Second-order bounds on the C6–C1 spin correlation in chlorobenzene

Chlorobenzene, C₆H₅Cl, is the planar ring C(Cl)–CH–CH–CH–CH–CH, numbered 1 to 6 in that order, with Cl7 on C1. The ring atoms lie on a circle in the yz plane, with z pointing from its centre to C1 and numbers increasing from +z towards +y, and outside bonds are radial. Its bonds, and their symmetric copies, are C1–C2 = 1.40, C2–C3 = 1.40, C3–C4 = 1.40, C1–Cl7 = 1.75 and C–H = 1.09 Å. Ĥ is the Coulomb Hamiltonian of 8 π electrons (50 more are frozen) in 7 orbitals: π₁² π₂² π₃² π₄² of Hartree–Fock (RHF) in cc-pVDZ, and the 3 virtual π combinations closest to the STO-3G space. Its rounded integrals define a finite-basis problem, not the continuum one. Energies are in Eh, with totals counted from E(RHF) = −689.641 Eh. The Fock levels are π₁ −0.540 (26% each on C1 and Cl7), π₂ −0.467 (58% on Cl7), π₃ −0.349, π₄ −0.335 (29% on C4), π₅ 0.219, π₆ 0.224 and π₇ 0.445. Percentages are uncertified weights of orbitals on atoms and, below, of vectors in excitations i → a of the RHF determinant (only the largest are listed).

ψ is the lowest of 260 ¹A₁ states (in C₂v), and A is the C6–C1 spin correlation, the scalar product of the π spins on the two atoms, averaged over its C₂v images. Operators are projected on these states. Atomic orbitals are the valence STO-3G functions, projected on the active orbitals and Löwdin-orthogonalized. Enclose ⟨A⟩ in ψ with a width quadratic in the error of the trial states φ: Ritz vectors in the Hartree–Fock determinant's Krylov spaces. A sharp floor under the second level may be used. Bounds are rounded outwards. Widths are taken from the printed bounds; other table entries, intermediate steps and diagnostics use unrounded values.

As exceptions, shares of the width and ratios quoted in the text come from the printed numbers. The bound s on the sine of φ's angle to ψ is rounded up.

On the ¹A₁ states, verified factorizations give A₋ = −0.5 ≤ A ≤ A₊ = 0.25. The second ¹A₁ level (18% π₂ → π₅), rounded down, is β = 0.306. A verified Cholesky factorization of Ĥ − β plus a rank-one term proves that only ψ lies below it (this step needs the whole matrix, and is not timed below). Let E and a be the means in φ, r = (Ĥ − E)φ, σ = ‖r‖ and f = (A − a)φ. By Temple and Eckart, the sine of φ's angle to ψ is at most s = σ/√(σ² + (β − E)²).

For x ⊥ φ, subtracting [Ĥ, |x⟩⟨φ| − |φ⟩⟨x|] from A leaves ⟨A⟩ unchanged since ψ is an eigenstate (the hypervirial theorem). In φ, the mean becomes a′ = a − 2⟨r, x⟩ and the spread ρ = ‖f − Kx‖, where K is Ĥ − E projected off φ. Splitting ψ along and across φ then puts ⟨A⟩ between a′ ∓ 2sρ + s²(A∓ − a′ ∓ 2σ‖x‖), and solving Kx ≈ f removes the term linear in s.

Krylov 6 has E = −0.0672 and σ = 0.002403, so s = 0.002403/√(0.002403² + 0.3732²) ≈ 0.00644. It has a = −0.2354013, ‖f‖ = 0.2361 and ⟨r, f⟩ = 4.51×10⁻⁵. On f, K has mean 0.74641 and root mean square 0.78723, so the best multiple is x = (0.74641/0.78723²) f = 1.20 f, with ρ = 0.2361×√(1 − (0.74641/0.78723)²) ≈ 0.0750. With x minimizing ρ among m vectors f, Kf, …:
m | ms | ρ | ‖x‖ | a′ | 2sρ | lower | upper
0 | – | 0.236 | 0 | −0.2354013 | 0.00304 | −0.2385 | −0.2323
1 | 0.7 | 0.0750 | 0.284 | −0.2355100 | 0.000967 | −0.2365 | −0.2345
2 | 3 | 0.0301 | 0.350 | −0.2355143 | 0.000387 | −0.23592 | −0.23510
4 | 7 | 0.00775 | 0.375 | −0.2355150 | 9.98×10⁻⁵ | −0.23563 | −0.23539
8 | 11 | 0.000586 | 0.379 | −0.2355178 | 7.54×10⁻⁶ | −0.235537 | −0.235490
16 | 16 | 1.68×10⁻⁶ | 0.379 | −0.2355177 | 2.16×10⁻⁸ | −0.235529 | −0.235497

At m = 16 the bounds are −0.2355177 − 2.16×10⁻⁸ − 4.15×10⁻⁵×(0.2645 + 0.0018) and −0.2355177 + 2.16×10⁻⁸ + 4.15×10⁻⁵×(0.4855 + 0.0018). The two terms in ρ are then 0.14% of the width, against 98% at m = 0. The last x is 21% π₃ π₄ → π₅ π₆, 11% π₂ → π₅ and 8.8% π₁ π₄ → π₅ π₇, and its largest contributions to a′ − a are −7.4×10⁻⁵ (π₂ → π₅), 4.8×10⁻⁵ (π₁ π₃ → π₅ π₆) and −4.8×10⁻⁵ (π₁ π₄ → π₅ π₇).

Diagonalization gives −0.2355170, from which these errors are counted. Each row uses the first m within 15% of its best width, and the last column divides its width by 0.0752, the distance from RHF's −0.1603 to the uncertified true −0.2355 (A₋ or A₊ marks a bound no better than that):
φ | dimension | σ | s | error of a | of the last a′ | width at m = 0 | m used | lower | upper | relative width
RHF | 1 | 0.227 | 0.596 | 0.075 | −0.0040 | 0.75 | 4 | −0.41 | 0.01 | 5.6
Krylov 2 | 2 | 0.0943 | 0.252 | 0.023 | 0.00031 | 0.29 | 8 | −0.257 | −0.199 | 0.77
Krylov 4 | 4 | 0.0212 | 0.0567 | 0.0011 | −4.4×10⁻⁵ | 0.057 | 8 | −0.2366 | −0.2338 | 0.037
Krylov 6 | 6 | 0.00240 | 0.00644 | 0.00012 | −6.8×10⁻⁷ | 0.0062 | 16 | −0.235529 | −0.235497 | 0.00043
Krylov 8 | 8 | 0.000593 | 0.00159 | 1.9×10⁻⁵ | −4.8×10⁻⁸ | 0.0016 | 16 | −0.2355178 | −0.2355158 | 2.7×10⁻⁵

From Krylov 2 to Krylov 8, s falls 160-fold, the plain width 180-fold and the corrected one 29000-fold. The RHF value, −0.16034076, is first excluded by Krylov 2, and Krylov 8 proves that correlation in this space lowers ⟨A⟩ by 0.0751750 to 0.0751771. ⟨A⟩ is negative, as Krylov 2 is the first to prove.